Which orbitals give the best lower bound from a few operators: H₄⁻ as a flat ring with equal angles and spacing 1.50 Å

H₄⁻, as a flat ring with equal angles and spacing 1.50 Å. We keep all 5 electrons, in 4 delocalized ROHF/cc-pVDZ orbitals of the doublet, named by their main parts. Filled in the mean field: 1 = s(H1) + s(H2) + s(H3) + s(H4), 2 = s(H1) − s(H3). Half filled: 3 = s(H2) − s(H4). Empty: 4 = s(H1) − s(H2) + s(H3) − s(H4).

Let a_p and b_p remove an up and a down electron from orbital p, and E_pq = a_p†a_q + b_p†b_q. Then H = Σ h_pq E_pq + ½ Σ (pq|rs) (E_pq E_rs − δ_qr E_ps) is defined by these rounded integrals, with h_pq = h_qp and (pq|rs) = (qp|rs) = (rs|pq). Any others are set to zero. That can drop small repulsion integrals. With that and the rounding, this H is only a model of the active space. Energies are in millihartree.
h11 = −1592, h22 = −1299, h33 = −1324, h44 = −1139, h14 = −4
(11|11) = 396, (11|22) = 356, (11|33) = 368, (11|44) = 396, (22|22) = 378, (22|33) = 293, (22|44) = 369, (33|33) = 403, (33|44) = 379, (44|44) = 426
(12|12) = 95, (13|13) = 103, (14|14) = 69, (23|23) = 9, (24|24) = 97, (34|34) = 106
(11|14) = −2, (22|14) = 53, (33|14) = −60
(12|24) = 90, (13|34) = −99

E₀ is the lowest energy of this finite-basis H for 5 electrons with total spin 1/2. ⟨H⟩ is linear in the moments γ_pq = ⟨E_pq⟩ and Γ(pq|rs) = ⟨E_pq E_rs⟩ − δ_qr γ_ps, the spin-free one- and two-electron reduced density matrices (RDMs). As H is real, we can take the state to be real, with γ_pq = γ_qp and Γ(pq|rs) = Γ(rs|pq) = Γ(qp|sr). Minimizing ⟨H⟩ over all values of the moments that meet a chosen set of necessary conditions is a semidefinite program, and gives a lower bound (the variational 2-RDM method, or bootstrap).

Our operators are the excitations E_pq, the triplet excitations M_pq = √6 b_p†a_q, the singlet pairs S_pq = b_q a_p + b_p a_q, the triplet pairs T_pq = √6 a_q a_p, the hole pairs S† and T†, and c_p = √2 a_p and c†. The square roots only clear fractions. Averaging a state over all directions of its spin leaves γ and Γ unchanged, so we always do so, for trial states too. Then γ and Γ determine the averages of our operators' products. Normal ordering gives
⟨E_pq†E_rs⟩ = δ_pr γ_qs + Γ(qp|rs)
⟨M_pq†M_rs⟩ = 3δ_pr γ_qs − Γ(qp|rs) − 2Γ(qs|rp)
⟨S_pq†S_rs⟩ = Γ(pr|qs) + Γ(ps|qr)
⟨T_pq†T_rs⟩ = Γ(pr|qs) − Γ(ps|qr)
For holes, add 2δ_pq w_rs + 2δ_rs w_pq − δ_ps w_rq − δ_rq w_ps to each Γ(pq|rs), where w = δ − γ.

The N-representability conditions that we impose are:
- Sum rules, two for the number of electrons and one for the total spin: Σ γ_pp = 5, Σ_r Γ(pq|rr) = 4γ_pq and Σ Γ(pq|qp) = −4.
- Box bounds: 0 ≤ γ_pp ≤ 2, 0 ≤ Γ(pp|qq) ≤ 4, and any other γ is within ±1 and Γ within ±2.
- ⟨A†A⟩ ≥ 0 for each single operator A above.
- The square O†O has ⟨O†O⟩ ≥ 0 for every real combination O of the operators in a chosen basis, so that their moment matrix ⟨A†B⟩ is positive semidefinite. It has a block for each type of operator, and the constant 1 counts as type E. Complete blocks give the P (S, T), Q (S†, T†) and G (E, M) conditions.

This H is small enough to diagonalize, so we do that first. To make a trial state, we take the main kets of the exact lowest state, and optimize and round their amplitudes. This trial state, which we don't normalize, gives an upper bound. In its kets, pq creates the singlet pair a_p†b_q† + a_q†b_p†, pp creates a_p†b_p†, and a lone p creates a_p†.
ψ = 50|11 22 3⟩ − 7|11 44 3⟩ + 5|13 22 4⟩ − 4|22 44 3⟩ − 3|22 34 1⟩
Its energy is U ≈ −3929.890, and its correlation energy, counted from its first ket, is 42. The orbitals hold 1.95, 1.96, 1.00 and 0.09 electrons. By the gap we mean U minus the lower bound, and by a gain or loss a rise or fall of the lower bound. We also solve with complete blocks beforehand, and use that bound and E₀ to judge our progress and decide when to stop.

We start with an empty basis. The bound is then −6826.

A complete block is the same condition in any orbitals, but a few operators are not, and nor are the box bounds. We add up to 20 operators in these orbitals, and then start again in atom-centred orbitals and localized orbitals that span the same space. To set that budget, we made a first run in each set of orbitals, not shown here. Each could go past 13 operators while its gap was still large, but had to stop once it had 25 or more. They added 20, 25 and 28 respectively, and the second was cut off with its gap still large. We took the smallest number, but at least 13. At each step we look for single operators or small groups that would rule out the current minimizer, and shortlist them, mainly by cheap estimates that use ψ. We try each candidate by solving again, and keep the one that raises the bound most per operator. Those that we show or work through are picked afterwards: the winner, and a sample that favours large gains and violations. Choices are made before rounding, and ties or very near ties are broken arbitrarily. Gains, losses and computed bounds follow from the rounded gaps, so a very small gain or loss shows as zero. Moments, matrix entries, weights and other diagnostics are each rounded from unrounded values, so they can disagree in the last digits, or show as zero when small. Numbers are computed in floating point unless they are called proved. Proved bounds are rounded outwards, and the windows between them come from the printed numbers, as do percentages. By the minimizer we mean the optimal moments, taken near their analytic centre if they aren't unique.

The dual solution is a certificate: it writes ⟨H⟩ as the bound plus nonnegative terms, such as weighted squares. A term's slack is its value in ψ, so the slacks add up to the gap and show where the bound, or ψ, falls short. In a tight certificate, an operator's square can therefore have a large weight only if the operator nearly annihilates ψ. A certificate's split into squares isn't unique, so squares that we quote in different places can come from different splits. In tables, O combines the new operators, and perhaps some already in the basis, so that its square has a negative average at the minimizer.

Step 1. The gap is 2896. We try 22 candidates, and show 9.
Terms with most slack, taking at most one from each block: 198(2 − Γ(13|43)) has 396; 180(2 + Γ(12|24)) has 366; 180(2 + Γ(12|42)) has 359.
The off-diagonal moments that lower the minimizer's energy most, relative to ψ, are Γ(13|43) = 2 (0.00 in ψ; coefficient −198 in ⟨H⟩, counting every term with this moment), Γ(12|24) = −2 (0.03 in ψ; coefficient 180 in ⟨H⟩), Γ(12|42) = −2 (−0.01 in ψ; coefficient 180 in ⟨H⟩) and Γ(13|34) = 2 (0.26 in ψ; coefficient −198 in ⟨H⟩).
add | O | ⟨O†O⟩ | in ψ | gain
E13, E31, E34 | E34 − 0.9 E13 − 0.9 E31 | −11 | 0.5 | 778
E13, E34 | E13 − E34 | −4.0 | 0.14 | 396
M12, M24 | M12 − M24 | −12 | 0.2 | 360
M13, M43 | M13 + 0.8 M43 | −7.7 | 1.5 | 305
M14, M22, M33 | M14 − 0.8 M22 + 0.6 M33 | −16 | 0.6 | 1089
M14, M22, M44 | M14 − 0.7 M22 + 0.7 M44 | −17 | 0.1 | 523
M21, M24 | M21 − M24 | −18 | 0.2 | 235
S13, S34 | S34 − 0.9 S13 | −6.4 | 0.49 | 463
S12†, S24† | S12† + S24† | −10 | 0 | 445
We keep M14, M22 and M33. To see why M14 and M33 go together, note that M14|13 22 4⟩ = −M33|11 22 3⟩ and M14|22 34 1⟩ = M33|11 22 3⟩. In ψ, |13 22 4⟩, |22 34 1⟩ and |11 22 3⟩ have amplitudes 5, −3 and 50, so they cancel in M14 + 0.16 M33. Its square averages to 0.029 in ψ, against 0.11 for M14 alone. The new certificate has M33 in the square of M14 + 0.3 M33 − 0.27 M22, with weight 165, and its cross terms with M33 supply all of the coefficient −198 of Γ(13|34) in ⟨H⟩.

Step 2. The gap is 1807. We try 22 candidates, and show 13.
Terms with most slack: 198(2 − Γ(13|43)) has 396; 180(2 + Γ(12|42)) has 359.
(a) The minimizer has Γ(13|43) = 2 (0.00 in ψ; coefficient −198 in ⟨H⟩), γ11 = 1.90, γ33 = 1.01, γ44 = 0.13, Γ(11|44) = 0.06, Γ(14|41) = −0.03 and Γ(33|33) = 0.03. For O = S14† − S33†,
⟨O†O⟩ = [2 − γ11 − γ44 + Γ(11|44) + Γ(14|41)] + [4 − 4γ33 + 2Γ(33|33)] − 4Γ(13|43) = 0.00 + 0.02 − 8.00 = −7.98, against less than 0.01 in ψ.
Adding S14† and S33† would constrain Γ(13|43), whose box-bound term has slack 396. They gain 396.
(b) The minimizer has Γ(14|14) = −2 (−0.15 in ψ; coefficient 69 in ⟨H⟩). For O = M14 − 0.7 M41,
⟨O†O⟩ = [3γ44 − 2Γ(11|44) − Γ(14|41)] + 0.49[3γ11 − 2Γ(11|44) − Γ(14|41)] + 4.2Γ(14|14) = 0.30 + 2.75 − 8.40 = −5.35, against 2.3 in ψ.
Adding M41 would constrain Γ(14|14), Γ(14|33) and Γ(14|22), whose box-bound terms have slack 128 + 45 + 29 = 202. It gains 119.
(c) The minimizer has Γ(12|42) = −2 (−0.01 in ψ; coefficient 180 in ⟨H⟩) and Γ(22|22) = 1.92. For O = S14 + 0.6 S22,
⟨O†O⟩ = [Γ(11|44) + Γ(14|41)] + 0.72Γ(22|22) + 2.4Γ(12|42) = 0.03 + 1.38 − 4.80 = −3.39, against 1.4 in ψ.
Adding S14 and S22 would constrain Γ(12|42), whose box-bound term has slack 359. They gain 288.
Gains from other candidates: E13 and E34 → 361; E31 and E43 → 203; M13 and M34 → 320; M13, M34 and M43 → 484; M44 → 4; S14 and S33 → 324; S33 and S44 → 143; S11†, S22† and S33† → 406; S11†, S22†, S33† and S44† → 885; S11† and S33† → 203.
We keep S11†, S22†, S33† and S44†. The new certificate has S44† in the square of S33† + 0.92 S22† + 0.65 S44† + 0.65 S11†, with weight 41, and its cross terms with S44† supply all of the coefficient 106 of Γ(34|34) in ⟨H⟩.

Step 3. The gap is 922. We try 22 candidates, and show 9.
(a) The minimizer has Γ(13|43) = 2 (0.00 in ψ; coefficient −198 in ⟨H⟩), γ11 = 1.88, γ33 = 1.12, Γ(13|31) = −1 and Γ(34|43) = −0.12. For O = E31 − E43,
⟨O†O⟩ = [γ11 + Γ(13|31)] + [γ33 + Γ(34|43)] − 2Γ(13|43) = 0.88 + 1.00 − 4.00 = −2.12, against 2.0 in ψ.
Adding E31 and E43 would constrain Γ(13|43), whose box-bound term has slack 396. They gain 209.
(b) The minimizer has Γ(12|42) = −2 (−0.01 in ψ; coefficient 180 in ⟨H⟩), γ22 = 1.88, γ44 = 0.12, Γ(11|44) = 0.12, Γ(14|41) = −0.12 and Γ(22|22) = 1.88. For O = S14† + S22†,
⟨O†O⟩ = [2 − γ11 − γ44 + Γ(11|44) + Γ(14|41)] + [4 − 4γ22 + 2Γ(22|22)] + 4Γ(12|42) = 0.00 + 0.24 − 8.00 = −7.76, against 0.05 in ψ.
Adding S14† would constrain Γ(13|43), Γ(12|42), Γ(11|14), γ14 and Γ(14|44), whose box-bound terms have slack 396 + 359 + 10 + 4 + 2 = 771. It gains 772.
(c) For O = E13 − E34,
⟨O†O⟩ = [γ33 + Γ(13|31)] + [γ44 + Γ(34|43)] − 2Γ(13|43) = 0.12 + 0.00 − 4.00 = −3.88, against 0.14 in ψ.
Adding E13 and E34 would constrain Γ(13|43), whose box-bound term has slack 396. They gain 375.
Gains from other candidates: E12 and E24 → 336; E21 and E42 → 209; M12 and M24 → 306; M21 and M42 → 203; M44 → 6; S14 and S33 → 322.
We keep S14†. Since S14† puts an electron into the nearly full orbital 1, it nearly annihilates ψ, and its square averages to only 0.0015 there. The new certificate has S14† in the square of S14† − 0.31 S33† + 0.28 S22† + …, with weight 162, and its cross terms with S14† supply all of the coefficient −198 of Γ(13|43) in ⟨H⟩.

Steps 4 to 10, showing only what we keep:
step | gap | add | O | ⟨O†O⟩ | in ψ | gain
4 | 150.1 | S12†, S24† | S12† + S24† | −2.0 | 0 | 53.3
5 | 96.8 | M44 | M14 − M44 | −6.1 | 0.24 | 22.4
6 | 74.4 | E13, E34, E43 | E34 − 0.8 E13 + 0.6 E43 | −0.56 | 0.22 | 24.8
7 | 49.6 | M41 | M14 + 0.3 M33 − 0.2 M41 | −0.27 | 0.19 | 9.4
8 | 40.2 | S13†, S34† | S13† − 0.5 S34† | −0.31 | 0.055 | 9.0
9 | 31.2 | E31 | E34 − 0.4 E31 + 0.2 E43 | −0.084 | 0.092 | 4.2
10 | 27.01 | E24, E42 | E24 + 0.4 E42 | −0.20 | 0.13 | 13.71

With 20 operators added, the bound is −3943.19 and the gap is 13.30.

The sum-of-squares certificate for the conditions that we chose, rounded to rational numbers and verified in exact arithmetic, proves E₀ ≥ −3943.19. These are some of its main squares:
weight | operator | slack
144 | E34 − 0.43 E13 + 0.23 E43 − 0.22 E31 | 4.8
132 | S13† − 0.22 S34† | 0.4
79 | M14 − 0.23 M22 + 0.16 M33 − 0.06 M44 + … | 0.6
Note that E34|22 34 1⟩ = −2 E31|11 22 3⟩ and E34|13 22 4⟩ = E31|11 22 3⟩. In ψ, |22 34 1⟩, |13 22 4⟩ and |11 22 3⟩ have amplitudes −3, 5 and 50, so they cancel in E34 − 0.22 E31. Its square averages to 0.020 in ψ, against 0.070 for E34 alone.
Note that S13†|13 22 4⟩ = 2 S34†|11 22 3⟩ and S13†|22 34 1⟩ = −S34†|11 22 3⟩. In ψ, |13 22 4⟩, |22 34 1⟩ and |11 22 3⟩ have amplitudes 5, −3 and 50, so they cancel in S13† − 0.26 S34†. Its square averages to 0.00049 in ψ, against 0.069 for S13† alone.
Since M14 puts an electron into the nearly full orbital 1, it nearly annihilates ψ, and its square averages to only 0.11 there.

With the trial state, we have proved −3943.19 ≤ E₀ ≤ −3929.89, a window of 13.30, or 32% of ψ's correlation energy. Our earlier diagonalization gave E₀ ≈ −3929.93, so the lower bound is off by 13.26 and the upper by 0.04.

Now take atom-centred orbitals. In terms of the first set of orbitals χ, they are:
1 = s(H1) ≈ 0.50χ1 + 0.71χ2 + 0.50χ4
2 = s(H2) ≈ 0.50χ1 + 0.71χ3 − 0.50χ4
3 = s(H3) ≈ 0.50χ1 − 0.71χ2 + 0.50χ4
4 = s(H4) ≈ 0.50χ1 − 0.71χ3 − 0.50χ4
The integrals are rounded afresh, so E₀ may change a little:
h11 = −1332, h22 = −1345, h33 = −1332, h44 = −1345, h12 = −113, h13 = −34, h14 = −113, h23 = −113, h24 = −21, h34 = −113
(11|11) = 607, (11|22) = 313, (11|33) = 234, (11|44) = 313, (22|22) = 639, (22|33) = 313, (22|44) = 232, (33|33) = 607, (33|44) = 313, (44|44) = 639
(12|12) = 7, (13|13) = 4, (14|14) = 7, (23|23) = 7, (24|24) = 2, (34|34) = 7
(11|12) = −3, (11|13) = 23, (11|14) = −3, (11|23) = −4, (11|24) = 9, (11|34) = −4, (22|12) = −5, (22|13) = 11, (22|14) = −2, (22|23) = −5, (22|24) = 17, (22|34) = −2, (33|12) = −4, (33|13) = 23, (33|14) = −4, (33|23) = −3, (33|24) = 9, (33|34) = −3, (44|12) = −2, (44|13) = 11, (44|14) = −5, (44|23) = −2, (44|24) = 17, (44|34) = −5

As before, we first diagonalize H, solve with complete blocks, and make a trial state:
ψ = 20|11 33 2⟩ − 20|11 33 4⟩ + 15|13 22 4⟩ − 15|13 44 2⟩ − 14|11 23 4⟩ + 14|11 34 2⟩ − 14|12 33 4⟩ + 14|14 33 2⟩ − 8|11 22 4⟩ + 8|11 44 2⟩ − 8|22 33 4⟩ + 8|33 44 2⟩ − 7|11 22 3⟩ + 7|11 44 3⟩ − 7|22 33 1⟩ + 7|33 44 1⟩
Its energy is U ≈ −3929.086, and its correlation energy, counted from the determinant of its most occupied natural orbitals, is 42. The orbitals hold 1.46, 1.04, 1.46 and 1.04 electrons.

With the same starting basis, the bound is −4978.

Step 1. The gap is 1049. We try 22 candidates, and show 7.
Terms with most slack: 245(1 − γ12) has 130; 245(1 − γ14) has 130.
Off the diagonal, the energy is lowered most by γ12 = 1 (0.47 in ψ; coefficient −226 in ⟨H⟩), γ14 = 1 (0.47 in ψ; coefficient −226 in ⟨H⟩), γ23 = 1 (0.47 in ψ; coefficient −226 in ⟨H⟩) and γ34 = 1 (0.47 in ψ; coefficient −226 in ⟨H⟩).
Gains from some candidates: E22 and E44 → 54; E31 and E33 → 40; M41, M42 and M43 → 9; S11†, S22†, S33† and S44† → 68; S22†, S33† and S44† → 32; c1, c2, c3 and c4 → 202; c3† and c4† → 51.
A larger group can help where its members can't. So when progress is slow, we may also add many of a block's operators at once, and repeatedly drop those that the certificate needs least. Of the groups along the way that are small enough for one step (never over 14) and keep over 15% of the gain that the pruning starts with, we take the one that gains most per operator. Blocks that are hardly violated or lack fewer than four operators are left out. A dash means that the operators added gain too little to be worth pruning, or that pruning left no such group.
block | lowest eigenvalue if complete | missing operators | gain from all | group left by pruning | its gain | per operator
E | −10 | 17 | 919 | 1, E12, E13, E14, E23, E24, E31, E32, E33, E34, E41, E42, E43, E44 | 659 | 47
M | −17 | 16 | 892 | M12, M13, M14, M21, M22, M23, M24, M31, M32, M34, M41, M42, M43, M44 | 783 | 56
S | −17 | 10 | 235 | S11, S13, S22, S24, S33, S44 | 173 | 29
S† | −13 | 10 | 178 | S11†, S13†, S22†, S33†, S44† | 115 | 23
T | −2.1 | 6 | 0 | – | – | –
T† | −8.9 | 6 | 73 | – | – | –
c | −1.8 | 4 | 202 | c1, c2, c3, c4 | 202 | 51
c† | −0.50 | 4 | 270 | c1†, c2†, c3†, c4† | 270 | 68
We keep c1†, c2†, c3† and c4†.

Step 2, showing only what we keep:
step | gap | add | O | ⟨O†O⟩ | in ψ | gain
2 | 779 | c1, c2, c3, c4 | c1 − c2 + c3 − c4 | −4.0 | 0.34 | 269

Step 3. The gap is 510. We try 22 candidates, and show 7.
Slack in each block or other part of the certificate, leaving out any that rounds to zero: box bounds 275, single operators 201, c 24, c† 10.
Terms with most slack: 24(2 + Γ(11|13)) has 39; 24(2 + Γ(13|33)) has 39; 16(2 + Γ(22|24)) has 34.
Off the diagonal, the energy is lowered most by Γ(11|13) = −2 (−0.39 in ψ; coefficient 46 in ⟨H⟩), Γ(13|33) = −2 (−0.39 in ψ; coefficient 46 in ⟨H⟩) and Γ(22|24) = −2 (0.13 in ψ; coefficient 34 in ⟨H⟩).
Gains from some candidates: E22 and E44 → 50; M11 and M31 → 47; M13 and M33 → 47; M24, M34 and M44 → 39; M42 and M44 → 31; S22 and S24 → 29; S11† and S13† → 36.
We again try pruning whole blocks.
block | lowest eigenvalue if complete | missing operators | gain from all | group left by pruning | its gain | per operator
E | −10 | 17 | 388 | 1, E11, E13, E24, E33, E44 | 183 | 31
M | −17 | 16 | 353 | M12, M13, M14, M21, M23, M24, M31, M32, M34, M41, M42, M43 | 176 | 15
S | −14 | 10 | 216 | S11, S13, S22, S24, S33, S44 | 172 | 29
S† | −14 | 10 | 235 | S11†, S13†, S22†, S24†, S33†, S44† | 203 | 34
T | −2.7 | 6 | 0 | – | – | –
T† | −5.7 | 6 | 35 | – | – | –
We keep S11†, S13†, S22†, S24†, S33† and S44†.

If a square averages to −v at the minimizer, forcing it up to zero should raise the bound by about kv²/2, where k is its stiffness. A new operator often gains more than that, since it allows other squares too. One extra solve gives the stiffness of every square: 1/k = gᵀ(∇²Φ)⁻¹g, where g is the gradient of that average with respect to the independent moments, and Φ = −μ Σ log det is the interior-point solver's barrier, summed over the blocks and scalar inequalities, at the central path's point with μ = gap/200. These estimates can be a poor guide, so we leave them out at steps where box bounds account for much of the gap, and out of a step's table, or its set of worked examples, if that has an estimate far above the gap.

Step 4. The gap is 307. We try 22 candidates, and show 6.
Off the diagonal, the energy is lowered most by Γ(12|22) = 2 (0.25 in ψ; coefficient −10 in ⟨H⟩), Γ(14|44) = 2 (0.25 in ψ; coefficient −10 in ⟨H⟩) and Γ(22|23) = 2 (0.25 in ψ; coefficient −10 in ⟨H⟩).
add | lowest eigenvector of the enlarged matrix | eigenvalue −v | eigenvector's square in ψ | k | kv²/2 | gain
E22, E41, E44 | 0.6 E41 − 0.6 E44 + 0.5 E22 | −3.1 | 0.36 | 6.8 | 33 | 67
E22, E44 | 0.7 E22 − 0.7 E44 | −0.75 | 0.30 | 390 | 110 | 56
M22, M32 | 0.8 M32 + 0.7 M22 | −4.0 | 0.64 | 1.6 | 13 | 5
S14, S34, S44 | 0.7 S44 − 0.5 S14 − 0.5 S34 | −5.5 | 0.07 | 1.3 | 20 | 16
S22, S23 | 0.7 S22 − 0.7 S23 | −3.6 | 0.28 | 3.5 | 23 | 8
S14† | 0.7 S14† − 0.6 S44† + 0.3 S24† + 0.2 S11† + … | −3.8 | 0.65 | 1.2 | 9 | 8
We keep E22 and E44.

Step 5. The gap is 251.2. We try 23 candidates, and show 6.
Terms with most slack: the square of E22 − E44 with weight 71 has 43; the square of S11† + S33† + 0.45 S22† + 0.45 S44† + … with weight 26 has 38.
Gains from some candidates: E21, E41 and E43 → 35.0; E34 → 9.7; E42 → 7.5; M14, M43 and M44 → 10.7; S14† → 7.7; S23† → 7.7.
We again try pruning whole blocks.
block | lowest eigenvalue if complete | missing operators | gain from all | group left by pruning | its gain | per operator
E | −7.9 | 15 | 172.3 | 1, E11, E33, E43 | 41.0 | 10.3
M | −13 | 16 | 140.2 | – | – | –
S | −6.2 | 10 | 34.7 | S14, S34, S44 | 11.0 | 3.7
S† | −6.5 | 4 | 31.3 | S12†, S14†, S23†, S34† | 31.3 | 7.8
T | −2.5 | 6 | 0.0 | – | – | –
T† | −7.3 | 6 | 10.9 | – | – | –
We keep E21, E41 and E43.

Step 6. The gap is 216.2. We try 16 candidates, and show 9.
Slack by part: box bounds 47, single operators 36, E 47, S† 50, c 27, c† 9.
(a) The minimizer has Γ(23|44) = −2 (0.47 in ψ; coefficient −4 in ⟨H⟩) and Γ(22|23) = 2 (0.25 in ψ; coefficient −10 in ⟨H⟩). For A = E23, B = E22 and C = E44,
⟨A†A⟩ = γ33 + Γ(23|32) = 0.03
⟨A†B⟩ = γ23 + Γ(22|23) = 2.55, ⟨B†B⟩ = γ22 + Γ(22|22) = 2.52
⟨A†C⟩ = Γ(23|44) = −2, ⟨B†C⟩ = Γ(22|44) = 2.52, ⟨C†C⟩ = γ44 + Γ(44|44) = 2.52
So O = A − 0.7B + 0.7C has ⟨O†O⟩ = −6.3, against 1.0 in ψ.
Adding E23 would give the enlarged matrix the lowest eigenvalue −3.2, whose eigenvector's square has stiffness 7.4, which suggests a gain of 38. It gains 13.0.
(b) The minimizer has Γ(33|34) = −2 (0.38 in ψ; coefficient −6 in ⟨H⟩), γ33 = 1.00, γ34 = 0.45, γ44 = 1.50, Γ(33|33) = 0, Γ(33|44) = 1 and Γ(34|43) = −0.5. For O = S33† + S34†,
⟨O†O⟩ = [4 − 4γ33 + 2Γ(33|33)] + [2 − γ33 − γ44 + Γ(33|44) + Γ(34|43)] + 2[2Γ(33|34) − 2γ34] = 0.00 + 0.00 − 9.80 = −9.80, against 0.2 in ψ.
Adding S34† would give eigenvalue −5.5 and stiffness 0.35, so we expect 5.3. It gains 4.9.
(c) The minimizer has Γ(22|23) = 2 (0.25 in ψ; coefficient −10 in ⟨H⟩), γ22 = 1.50 (1.04 in ψ), γ23 = 0.55, Γ(22|22) = 1.02, Γ(22|33) = 1.47 and Γ(23|32) = −0.97. For O = S22† − S23†,
⟨O†O⟩ = [4 − 4γ22 + 2Γ(22|22)] + [2 − γ22 − γ33 + Γ(22|33) + Γ(23|32)] − 2[2Γ(22|23) − 2γ23] = 0.04 + 0.00 − 5.80 = −5.76, against 1.8 in ψ.
Adding S23† would give eigenvalue −3.3 and stiffness 1.3, so we expect 7.1. It gains 7.9.
Gains from other candidates: E12 → 7.0; E14 → 7.4; E32 → 11.0; E34 → 6.8; E42 → 7.4; S12† → 4.4.
We keep E23, which moves an electron from s(H3) to s(H2). Note that E23|12 33 4⟩ = −0.5 E22|13 22 4⟩. These kets have amplitudes −14 and 15 in ψ, so they cancel in E23 − 0.47 E22. Its square averages to 0.64 in ψ, against 1.0 for E23 alone. The new certificate has E23 in the square of E23 − 0.79 E22 + 0.39 E44, with weight 2.5, and its cross terms with E23 supply −4.0 of the coefficient −10 of Γ(22|23) in ⟨H⟩.

With 20 operators added, the bound is −4132.3 and the gap is 203.2.

The sum-of-squares certificate for the conditions that we chose, rounded to rational numbers and verified in exact arithmetic, proves E₀ ≥ −4132.3. These are some of its main squares:
weight | operator | slack
79 | c1 + c3 − 0.99 c2 − 0.99 c4 | 27
46 | c2† + c4† + 0.99 c1† + 0.99 c3† | 8
2.5 | E23 − 0.4 E22 + … | 2

With the trial state, we have proved −4132.3 ≤ E₀ ≤ −3929.0, a window of 203.3, or 4.8 times ψ's correlation energy. Our earlier diagonalization gave E₀ ≈ −3929.3, so the lower bound is off by 203.0 and the upper by 0.3.

Now take localized orbitals. In terms of the first set of orbitals χ, they are:
1 = σ(H2–H1–H4) ≈ 0.71χ1 + 0.71χ2
2 = σ(H2–H3–H4) ≈ 0.71χ1 − 0.71χ2
3 = s(H2) − s(H4) ≈ χ3
4 = s(H1) − s(H2) + s(H3) − s(H4) ≈ χ4
The integrals are rounded afresh, so E₀ may change a little:
h11 = −1446, h22 = −1446, h33 = −1324, h44 = −1139, h12 = −147, h14 = −3, h24 = −3
(11|11) = 467, (11|22) = 276, (11|33) = 331, (11|44) = 383, (22|22) = 467, (22|33) = 331, (22|44) = 383, (33|33) = 403, (33|44) = 379, (44|44) = 426
(12|12) = 15, (13|13) = 56, (14|14) = 83, (23|23) = 56, (24|24) = 83, (34|34) = 106
(11|12) = 5, (11|14) = 82, (11|24) = −46, (22|12) = 5, (22|14) = −46, (22|24) = 82, (33|12) = 37, (33|14) = −43, (33|24) = −43, (44|12) = 13
(12|14) = −19, (12|24) = −19, (13|23) = 47, (13|34) = −70, (14|24) = −14, (23|34) = −70

As before, we first diagonalize H, solve with complete blocks, and make a trial state:
ψ = 100|11 22 3⟩ − 10|11 44 3⟩ − 10|22 44 3⟩ + 7|11 23 4⟩ + 7|13 22 4⟩ − 5|11 34 2⟩ − 5|22 34 1⟩
Its energy is U ≈ −3928.549, and its correlation energy, counted from its first ket, is 41. The orbitals hold 1.96, 1.96, 1.00 and 0.08 electrons.

With the same starting basis, the bound is −8328.

Steps 1 to 3, showing only what we keep:
step | gap | add | O | ⟨O†O⟩ | in ψ | gain
1 | 4399 | E13, E23, E32, E34 | E34 − 0.9 E13 − 0.9 E23 − 0.9 E32 | −22 | 0.7 | 1303
2 | 3096 | E43 | E13 − 0.8 E43 | −2.5 | 0.37 | 451
3 | 2645 | S22†, S24†, S44† | S22† + S24† + 0.7 S44† | −17 | 1.4 | 764

Step 4. The gap is 1881. We try 22 candidates, and show 6.
Terms with most slack: 163(2 + Γ(11|14)) has 323; 93(2 − Γ(14|22)) has 189.
Off the diagonal, the energy is lowered most by Γ(11|14) = −2 (−0.02 in ψ; coefficient 164 in ⟨H⟩), γ12 = 1 (−0.02 in ψ; coefficient −294 in ⟨H⟩), Γ(14|22) = 2 (−0.03 in ψ; coefficient −92 in ⟨H⟩) and Γ(14|33) = 2 (−0.02 in ψ; coefficient −86 in ⟨H⟩).
add | O | ⟨O†O⟩ | in ψ | gain
E31 | E31 − E34 | −3.6 | 0.72 | 189
M12, M14, M24 | M14 + M24 + 0.9 M12 | −34 | 0.4 | 248
M14, M22 | M14 + 0.9 M22 | −9.5 | 0.15 | 112
S11, S14 | S14 + 0.7 S11 | −4.4 | 1.9 | 299
S11†, S12†, S14† | S14† + 0.9 S11† − 0.7 S12† | −18 | <0.1 | 1311
S14† | S14† − S22† | −7.6 | 0.05 | 150
We keep S11†, S12† and S14†. Note that S11†|22 44 3⟩ = S44†|11 22 3⟩. These kets have amplitudes −10 and 100 in ψ, so they cancel in S11† + 0.1 S44†. Its square averages to 0 in ψ, against 0.038 for S11† alone. The new certificate has S11† in the square of S11† + 0.67 S14† + 0.25 S44† − 0.19 S12† + …, with weight 83, and its cross terms with S11† supply all of the coefficient 83 of Γ(14|14) in ⟨H⟩.

Step 5. The gap is 570. We try 22 candidates, and show 8.
Terms with most slack: 154(1 − γ12) has 157; 56(2 + Γ(13|13)) has 112.
(a) The minimizer has Γ(13|13) = −2 (0.00 in ψ; coefficient 56 in ⟨H⟩), γ11 = 1.27, γ33 = 2.00 and Γ(13|31) = −1.27. For O = E31 + 0.8 E13,
⟨O†O⟩ = [γ11 + Γ(13|31)] + 0.64[γ33 + Γ(13|31)] + 1.6Γ(13|13) = 0.00 + 0.47 − 3.20 = −2.73, against 1.0 in ψ.
Adding E31 would constrain γ12 and Γ(13|13), whose box-bound terms have slack 157 + 112 = 269. It gains 200.
(b) The minimizer has γ12 = 1 (−0.02 in ψ; coefficient −294 in ⟨H⟩) and γ33 = 2.00 (1.00 in ψ). For A = T13† and B = T23†,
⟨A†A⟩ = 6 − 3γ11 − 3γ33 + Γ(11|33) − Γ(13|31) = 0.00
⟨A†B⟩ = −3γ12 + Γ(12|33) − Γ(13|32) = −3.46, ⟨B†B⟩ = 6 − 3γ22 − 3γ33 + Γ(22|33) − Γ(23|32) = 0
So O = A + B has ⟨O†O⟩ = −6.9, against 0.08 in ψ.
Adding T13† and T23† would constrain γ12, whose box-bound term has slack 157. They gain 112.
Gains from other candidates: M13, M31 and M34 → 148; M14, M24 and M44 → 122; M14 and M33 → 97; M31, M32 and M34 → 146; M31 and M34 → 51; S33† → 112.
We keep E31, which moves an electron from σ(H2–H1–H4) to s(H2) − s(H4).

Steps 6 to 9, showing only what we keep:
step | gap | add | O | ⟨O†O⟩ | in ψ | gain
6 | 370 | T13†, T23†, T34† | T13† + T23† + 0.6 T34† | −10 | 1.5 | 186
7 | 183.8 | T14†, T24† | T14† + T24† | −7.4 | 0.16 | 93.1
8 | 90.7 | S33† | S33† + 0.8 S11† + 0.3 S44† | −1.0 | 0.18 | 11.9
9 | 78.8 | T12† | T12† − 0.8 T14† | −3.3 | 0.03 | 4.0

With 19 operators added, the bound is −4003.3 and the gap is 74.8. We stop here, because our budget has room for only 1 more operator, and we find no candidate that fits.

The sum-of-squares certificate for the conditions that we chose, rounded to rational numbers and verified in exact arithmetic, proves E₀ ≥ −4003.4. These are some of its main squares:
weight | operator | slack
139 | E34 − 0.54 E13 − 0.54 E23 + 0.33 E43 + … | 10
98 | S11† + 0.56 S14† + 0.21 S44† − 0.09 S24† + … | 5
98 | S22† + 0.56 S24† + 0.21 S44† − 0.11 S14† + … | 4

With the trial state, we have proved −4003.4 ≤ E₀ ≤ −3928.5, a window of 74.9, or 1.8 times ψ's correlation energy. Our earlier diagonalization gave E₀ ≈ −3929.7, so the lower bound is off by 73.7 and the upper by 1.2.

Each set of orbitals has its own trial state, and complete blocks would leave them gaps of 9.20, 9.61 and 10.30. So to compare them, we give how far each gap is above that:
operators added, at most | delocalized orbitals | atom-centred orbitals | localized orbitals
0 | 2887 | 1039 | 4389
4 | 1798 | 769 | 3086
8 | 140.9 | 500 | 1871
12 | 65.2 | 500 | 360
16 | 31.0 | 241.6 | 173.5
20 | 4.10 | 193.6 | 64.5
The search in localized orbitals stopped at 19 operators, so its column can't improve beyond that.